Where Temple's bound loses for ¹A′, ³A′ and ³A″ in BeH₂⁴⁺ (triangle with sides R and 3R/2 at 60°, R = 1.25 bohr)

Two electrons move in the continuum around fixed nuclei: H(1) is a distance R from H(2) and Be is 3R/2 from it, at an angle of 60°, where R = 1.25. In atomic units Ĥ = h₁ + h₂ + 1/r₁₂, with h = −∇²/2 − 1/r_H(1) − 1/r_H(2) − 4/r_Be. Energies omit the nuclear repulsion, 1/1.25 + 4/1.654 + 4/1.875 ≈ 5.352. The point group is Cs, with H(1) at (1.16, 0, 0), H(2) at (0.71, −1.17, 0) and Be at (−0.47, 0.29, 0). In each of the sectors ¹A′ (totally symmetric), ³A′ and ³A″ (transforming like z), the levels are E₀ ≤ E₁ ≤ …, with each multiplet counted once. How is a trial function's residual spread over kinetic energy, and what does weighting it gain?

Bounds are rounded outwards (lower ones and ρ down, upper ones up), and gaps and percentages come from the printed numbers. Gaps, w and w·m are rounded up, and shares of ‖r‖² down.

Certified lower bounds on the levels of h include −9.146 (1a′), −3.847 (2a′), −3.141 (3a′), −3.056 (1a″), −2.805 (4a′), −1.924 (2a″) and −1.708 (3a″). Their sums bound the levels of Ĥ, as the repulsion is positive. Bazley's projection, 1/r₁₂ ≥ (Q r₁₂ Q)⁻¹ with Q spanned by the pairs of 29 orbitals, restores part of it:

sector | some low configurations without repulsion | Bazley's E₀ ≥ | Bazley's E₁ ≥
¹A′ | (1a′)² −18.292, 1a′ 2a′ −12.993, 1a′ 3a′ −12.287 | −16.111 | −12.206
³A′ | 1a′ 2a′ −12.993, 1a′ 3a′ −12.287, 1a′ 4a′ −11.951 | −12.268 | −11.475
³A″ | 1a′ 1a″ −12.202, 1a′ 2a″ −11.070, 1a′ 3a″ −10.854 | −11.352 | −10.539

For a normalized ψ of K symmetrized correlated Gaussians, λ = ⟨Ĥ⟩ is an upper bound and r = (Ĥ − λ)ψ is the residual. If λ < ρ ≤ E₁, then (Ĥ − E₀)(Ĥ − ρ) ≥ 0, which gives Temple's E₀ ≥ λ − ‖r‖²/(ρ − λ). Even with half its kinetic energy, h is certified to stay above −18.5. So with T the electrons' kinetic energy and any s > 0, Ĥ + c ≥ (T + s)/2 for c = 37 + s/2. Dividing the product by Ĥ + c discounts the residual's short wavelengths, and gives the weighted bound E₀ ≥ λ − μ(ρ + c)/(ρ − λ) for a certified μ ≥ 2⟨r|(T + s)⁻¹|r⟩. Both norms are rounded up far enough to cover the rounding of λ.

Both norms come from m(t) = ⟨r|exp(−tT)|r⟩, in which kinetic energies above about 1/t are damped: ‖r‖² = m(0), and μ must be at least 2∫exp(−st)m(t)dt over t > 0. That integrand is convex, so trapezoids overestimate it, and any μ ≥ Σ w·m will do. The weight w is exp(−st) times the lengths of the intervals beside t, with 2/s for the unbounded one. Each sector's first table has m for several bases, and that sum for the largest, all rounded up. Its second compares some smaller bases' gaps with their error, estimated by the height δ of their λ above the best one.

¹A′ has ρ = −12.206, s = 10 and c = 42:

t | m, K = 8 | m, K = 32 | m, K = 128 | w | w·m
0 | 39.6 | 6.71 | 1.29 | 2.00×10⁻⁷ | 2.58×10⁻⁷
2×10⁻⁷ | not computed | not computed | 0.140 | 1.00×10⁻⁶ | 1.40×10⁻⁷
1×10⁻⁶ | not computed | not computed | 0.0250 | 4.80×10⁻⁶ | 1.20×10⁻⁷
5×10⁻⁶ | not computed | 0.926 | 0.00671 | 1.90×10⁻⁵ | 1.28×10⁻⁷
2×10⁻⁵ | 21.5 | 0.312 | 0.00239 | 9.50×10⁻⁵ | 2.28×10⁻⁷
0.0001 | 9.37 | 0.0987 | 0.000678 | 0.000480 | 3.26×10⁻⁷
0.0005 | 2.13 | 0.0257 | 0.000209 | 0.00190 | 3.98×10⁻⁷
0.002 | 0.627 | 0.00778 | 6.77×10⁻⁵ | 0.00932 | 6.31×10⁻⁷
0.01 | 0.107 | 0.00188 | 1.30×10⁻⁵ | 0.0435 | 5.66×10⁻⁷
0.05 | 0.0181 | 0.000366 | 1.54×10⁻⁶ | 0.116 | 1.79×10⁻⁷
0.2 | 0.00341 | 5.16×10⁻⁵ | 1.97×10⁻⁷ | 0.0474 | 9.34×10⁻⁹

The sum is at most 2.99×10⁻⁶. With μ = 2.99×10⁻⁶ and λ = −15.9429652 the gap is 2.99×10⁻⁶·29.794/3.7369652 ≤ 0.0000239, against Temple's 1.29/3.7369652 ≤ 0.346. So E₀ ∈ [−15.9429891, −15.9429652].

K | λ | δ | ‖r‖² | μ | Temple gap/δ | weighted gap/δ
2 | −15.602 | 0.341 | 119 | 0.711 | 103 | 18
4 | −15.864 | 0.0790 | 75.0 | 0.176 | 260 | 18
8 | −15.932 | 0.0110 | 39.6 | 0.0242 | 966 | 18
16 | −15.9416 | 0.00137 | 17.5 | 0.00296 | 3419 | 17
32 | −15.94280 | 0.000165 | 6.71 | 0.000377 | 10883 | 18

³A′ has ρ = −11.475, s = 10 and c = 42:

t | m, K = 16 | m, K = 64 | m, K = 256 | w | w·m
0 | 23.2 | 4.12 | 1.12 | 1.00×10⁻⁶ | 1.12×10⁻⁶
1×10⁻⁶ | not computed | not computed | 0.0490 | 5.00×10⁻⁶ | 2.45×10⁻⁷
5×10⁻⁶ | not computed | not computed | 0.0156 | 1.90×10⁻⁵ | 2.97×10⁻⁷
2×10⁻⁵ | not computed | 0.347 | 0.00667 | 9.50×10⁻⁵ | 6.34×10⁻⁷
0.0001 | 5.34 | 0.143 | 0.00241 | 0.000480 | 1.16×10⁻⁶
0.0005 | 1.50 | 0.0421 | 0.000786 | 0.00190 | 1.50×10⁻⁶
0.002 | 0.645 | 0.0127 | 0.000274 | 0.00932 | 2.56×10⁻⁶
0.01 | 0.161 | 0.00269 | 6.95×10⁻⁵ | 0.0435 | 3.03×10⁻⁶
0.05 | 0.0262 | 0.000554 | 1.14×10⁻⁵ | 0.116 | 1.33×10⁻⁶
0.2 | 0.00465 | 8.34×10⁻⁵ | 1.56×10⁻⁶ | 0.0474 | 7.40×10⁻⁸

The sum is at most 1.20×10⁻⁵. With μ = 1.20×10⁻⁵ and λ = −12.258899 the gap is 1.20×10⁻⁵·30.525/0.783899 ≤ 0.000468, against Temple's 1.12/0.783899 ≤ 1.43. So E₀ ∈ [−12.259367, −12.258899].

K | λ | δ | ‖r‖² | μ | Temple gap/δ | weighted gap/δ
2 | −11.930 | 0.329 | 76.1 | 0.554 | 508 | 113
4 | −12.143 | 0.116 | 36.3 | 0.0971 | 468 | 38
8 | −12.212 | 0.0469 | 36.6 | 0.0731 | 1059 | 65
16 | −12.245 | 0.0139 | 23.2 | 0.0241 | 2168 | 69

³A″ has ρ = −10.539, s = 10 and c = 42:

t | m, K = 16 | m, K = 64 | m, K = 256 | w | w·m
0 | 13.2 | 3.71 | 1.23 | 1.00×10⁻⁶ | 1.23×10⁻⁶
1×10⁻⁶ | not computed | not computed | 0.0714 | 5.00×10⁻⁶ | 3.57×10⁻⁷
5×10⁻⁶ | not computed | 0.422 | 0.0177 | 1.90×10⁻⁵ | 3.37×10⁻⁷
2×10⁻⁵ | 4.24 | 0.122 | 0.00669 | 9.50×10⁻⁵ | 6.36×10⁻⁷
0.0001 | 1.31 | 0.0352 | 0.00245 | 0.000480 | 1.18×10⁻⁶
0.0005 | 0.426 | 0.0115 | 0.000854 | 0.00190 | 1.63×10⁻⁶
0.002 | 0.133 | 0.00460 | 0.000337 | 0.00932 | 3.15×10⁻⁶
0.01 | 0.0322 | 0.00136 | 0.000107 | 0.0435 | 4.66×10⁻⁶
0.05 | 0.00857 | 0.000304 | 2.59×10⁻⁵ | 0.116 | 3.01×10⁻⁶
0.2 | 0.00179 | 5.51×10⁻⁵ | 4.85×10⁻⁶ | 0.0474 | 2.30×10⁻⁷

The sum is at most 1.65×10⁻⁵. With μ = 1.65×10⁻⁵ and λ = −11.338719 the gap is 1.65×10⁻⁵·31.461/0.799719 ≤ 0.000650, against Temple's 1.23/0.799719 ≤ 1.54. So E₀ ∈ [−11.339369, −11.338719].

K | λ | δ | ‖r‖² | μ | Temple gap/δ | weighted gap/δ
2 | −11.007 | 0.332 | 72.0 | 0.530 | 463 | 107
4 | −11.248 | 0.0907 | 51.8 | 0.151 | 806 | 74
8 | −11.317 | 0.0217 | 28.3 | 0.0278 | 1676 | 52

At most 2.72 m(t) of ‖r‖² can lie at kinetic energies T < 1/t, so the rest lies higher. That share is shown for the largest basis, using a lower bound on its ‖r‖². The table also gives the factors by which the error and the two norms fall as K grows, and the enclosure's width relative to the ionization energy (the ion's ground energy, from a separate trial function, less this level's upper bound: −9.142 + 15.942 = 6.800 for ¹A′, −9.142 + 12.258 = 3.116 for ³A′, −9.142 + 11.338 = 2.196 for ³A″).

sector | share of ‖r‖² | K | δ falls by | μ by | ‖r‖² by | width | seconds for the largest basis
¹A′ | 1 − 2.72·0.140/1.28 ≥ 70% at T > 5000000 | 8 → 32 | 67 | 64 | 5.9 | 0.00035% | 8.2
³A′ | 1 − 2.72·0.0490/1.11 ≥ 87% at T > 1000000 | 4 → 16 | 8.3 | 4.0 | 1.6 | 0.015% | 23
³A″ | 1 − 2.72·0.0714/1.22 ≥ 84% at T > 1000000 | 2 → 8 | 15 | 19 | 2.5 | 0.030% | 37